Energy bounds for the spin-1 Heisenberg–Ising chain with copper-mean bonds

An infinite chain has spins Sₙ of length 1 (ħ = 1). A bond of type A adds Sₙ·Sₙ₊₁ to H, and one of type B adds 0.5 SᶻₙSᶻₙ₊₁. The letters are those of the infinite word that A → ABB, B → A generates. Bound the ground-state energy per site, e.

Bounds are rounded outwards (lower ones down, upper ones up). Gaps come from the printed bounds.

The word begins ABBAAABBABBABBAAABBAAABB. The letter counts transform by [[1, 1], [2, 0]], with leading eigenvalue 2, so A and B have frequencies 1/2 and 1/2. Counting longer words in the substituted ones gives theirs likewise. Share each term equally among the windows of three spins that hold it. H is the sum of the windows' operators, so e is at least the mean of their lowest levels.

bonds | frequency | operator | lowest level
AA | 1/4 | 0.5 S₁·S₂ + 0.5 S₂·S₃ | −1.5
AB | 1/4 | 0.5 S₁·S₂ + 0.25 Sᶻ₂Sᶻ₃ | −1.0743
BA | 1/4 | 0.25 Sᶻ₁Sᶻ₂ + 0.5 S₂·S₃ | −1.0743
BB | 1/4 | 0.25 Sᶻ₁Sᶻ₂ + 0.25 Sᶻ₂Sᶻ₃ | −0.5

So e ≥ −1.0372.

On four spins equal shares give −1.0216. Shares may depend on the word, if they still add up along the chain. These optimized and rounded ones do better:

bonds | frequency | operator | lowest level
AAA | 1/8 | 0.25 S₁·S₂ + 0.5 S₂·S₃ + 0.25 S₃·S₄ | −1.5
AAB | 1/8 | 0.25 S₁·S₂ + 0.75 S₂·S₃ + 0.5 Sᶻ₃Sᶻ₄ | −1.9296
ABB | 1/4 | 0 | 0
BAA | 1/8 | 0.5 Sᶻ₁Sᶻ₂ + 0.75 S₂·S₃ + 0.25 S₃·S₄ | −1.9296
BAB | 1/8 | 0.5 Sᶻ₁Sᶻ₂ + S₂·S₃ + 0.5 Sᶻ₃Sᶻ₄ | −2.4812
BBA | 1/4 | 0 | 0

So e ≥ −0.9801.

On five spins equal shares give −1.0018. These optimized and rounded ones do better:

bonds | frequency | operator | lowest level
AAAB | 1/8 | 0.25 S₁·S₂ + 0.5 S₂·S₃ + 0.75 S₃·S₄ + 0.5 Sᶻ₄Sᶻ₅ | −2.5989
AABB | 1/8 | 0 | 0
ABBA | 1/4 | 0 | 0
BAAA | 1/8 | 0.5 Sᶻ₁Sᶻ₂ + 0.75 S₂·S₃ + 0.5 S₃·S₄ + 0.25 S₄·S₅ | −2.5989
BABB | 1/8 | 0.25 Sᶻ₁Sᶻ₂ + 0.5 S₂·S₃ + 0.25 Sᶻ₃Sᶻ₄ | −1.2406
BBAA | 1/8 | 0 | 0
BBAB | 1/8 | 0.25 Sᶻ₂Sᶻ₃ + 0.5 S₃·S₄ + 0.25 Sᶻ₄Sᶻ₅ | −1.2406

So e ≥ −0.9599.

From above, cut the chain into blocks in symmetrized ground states, so that cut bonds average to zero. For example, open blocks have ground energies −2.000 for A, −0.500 for B, −4.646 for AAA, −3.398 for AAB, −2.649 for ABB and −2.481 for BAB. Optimized cuts give e ≤ −0.74999 for blocks of up to 2 spins, −0.870 for 4, −0.904 for 6, −0.914 for 8 and −0.923 for 10. With up to six, the main blocks are BAAAB (38% of the spins), AAA (25%) and ABBAB (19%). After 10 substitutions A and B become blocks of 1365 and 683 spins that tile the chain with the frequencies of A and B. On them, matrix-product states of bond dimension 16 have energies of at most −1309.547 and −654.773, so the mean energy over the mean length gives e ≤ −0.95914.

In the optimized lower bounds below, each window may pass to the next any operator on their common spins, which can beat the shares printed above. A gap is the distance to −0.95914, as a fraction of |e| ≈ 0.95914.

spins | words | equal shares | gap | optimized | gap | time
3 | 4 | −1.0372 | 8.1% | −1.027 | 7.1% | 0.5 s
4 | 6 | −1.0216 | 6.5% | −0.975 | 1.7% | 1 s
5 | 7 | −1.0018 | 4.4% | −0.95975 | 0.064% | 11 s

Hence −0.95975 ≤ e ≤ −0.95914. The lower bound comes from the optimized windows of five spins in this table, by a separate certificate that is not printed.